Six pairs in 12 uncorrelated levels, with repulsive pairing

A grain has 12 twofold levels at ε₁, …, ε₁₂ = 0, 1, 1.4, 3.3, 3.9, 5, 7.7, 7.7, 9.1, 10.2, 10.3, 11. With b_i† creating a pair in level i and n_i = b_i†b_i = 0 or 1, H = Σ 2ε_i n_i − Σ G_ij b_i†b_j, where G_ij = −0.5 for all i and j. Bound the lowest energy E of 12 electrons that are all paired (924 states).

After allowing for any numerical error, bounds are rounded outwards (lower ones down, upper ones up). Gaps come from the printed numbers.

The best single filling of six levels gives E ≤ 29.2 + 3 = 32.2. Second-order perturbation theory lowers that by 0.5²/5.4 + 0.5²/5.4 + 0.5²/7.6 + 0.5²/7.6 + … (36 terms) ≈ 0.740, to 31.460, which the bounds below show to be under E. ⟨H⟩ is linear in the positive matrix P_ij = ⟨b_i†b_j⟩ of trace 6, and a single pair's energies are ≥ 0.27, 2.23, 3.29, 6.89, …, so E ≥ 6·0.27 = 1.62. Yang's cap of 6·7/12 = 7/2 on P's eigenvalues gives E ≥ (7/2)·0.27 + (5/2)·2.23 ≥ 6.52.

Projected BCS gives E ≤ 31.6841 and diagonalization gives E ≤ 31.6754, a gain of 0.5246 on the single filling, and gaps are shares of that. Minimizing ⟨H⟩ under more and more conditions that every state obeys (⪰ 0 marks a Gram matrix) gives lower bounds:
(1) P ⪰ 0, ⟨n_i⟩ ≤ 1 and Σ⟨n_i⟩ = 6 (78 moments, 30 ms): E ≥ 29.1999, gap 472%. This optimum has |P(4,5)| = 0.39, above √((1 − ⟨n₄⟩)(1 − ⟨n₅⟩)) = √((1 − 1.00)(1 − 1.00)), which (2) forbids.
(2) Holes, ⟨b_i b_j†⟩ ⪰ 0 (78 moments, 30 ms): E ≥ 31.6720, gap 0.65%.
(3) Positive density matrices for all 66 sets of two levels (144 moments, 0.2 s): E ≥ 31.6720, no gain to these digits.
(4) ⟨n_i n_j⟩ ⪰ 0 and Σ_j ⟨n_i n_j⟩ = 6⟨n_i⟩ (144 moments, 0.2 s): E ≥ 31.6722, gap 0.61%.
(5) The 24 matrices ⟨m b_i†b_j + (1 − m) b_j b_i†⟩ ⪰ 0, with m = n_k or 1 − n_k and i, j ≠ k (144 moments, 0.3 s): E ≥ 31.6722, no gain to these digits.
(6) Both halves of (5) separately, with Σ_(k≠i,j) ⟨n_k b_i†b_j⟩ = 5 P_ij for i ≠ j (804 moments, 0.9 s): E ≥ 31.6734, gap 0.38%.
At (5), dropping (2) gives 31.6460, (3) gives 31.6720 and (4) gives 31.6720.

Some of the moments at some of these optima (uncertified), beside the trial states':
optimum | (1) | (2) | (4) | projected BCS | diagonalization
⟨n₁⟩ | 1.00 | 1.00 | 1.00 | 1.00 | 1.00
⟨n₃⟩ | 1.00 | 1.00 | 1.00 | 1.00 | 1.00
⟨n₄⟩ | 1.00 | 0.99 | 0.99 | 0.99 | 0.99
⟨n₅⟩ | 1.00 | 0.99 | 0.99 | 0.99 | 0.99
⟨n₆⟩ | 1.00 | 0.99 | 0.99 | 0.99 | 0.99
⟨n₇⟩ | 0.00 | 0.01 | 0.01 | 0.01 | 0.01
⟨n₈⟩ | 0.00 | 0.01 | 0.01 | 0.01 | 0.01
⟨n₉⟩ | 0.00 | 0.01 | 0.01 | 0.01 | 0.01
⟨n₁₀⟩ | 0.00 | 0.004 | 0.004 | 0.004 | 0.004
⟨n₁₂⟩ | 0.00 | 0.003 | 0.003 | 0.003 | 0.003
P(6,1) | −0.21 | 0.01 | 0.01 | 0.01 | 0.01
P(6,5) | −0.17 | 0.01 | 0.01 | 0.01 | 0.01
P(6,7) | 0.00 | −0.06 | −0.06 | −0.05 | −0.06
P(6,8) | 0.00 | −0.06 | −0.06 | −0.05 | −0.06
P(6,12) | 0.00 | −0.03 | −0.03 | −0.03 | −0.03
P's top eigenvalue | 1.40 | 1.06 | 1.06 | 1.05 | 1.05

In all, E is 31.6734 to 31.6754, with the lower bound from step (6), whose own certificate isn't printed. Other sectors are bounded by separate runs of step (6) and of the trial states. A single electron added to level 7 blocks it and brings ε = 7.7, for an energy of 39.4696 to 39.4711, while 6 pairs have 31.6734 to 31.6754 and 7 have 47.2733 to 47.2741. The first minus the mean of the other two, an odd–even difference, is −0.0052 to −0.0022, so this odd state lies below the paired states' mean.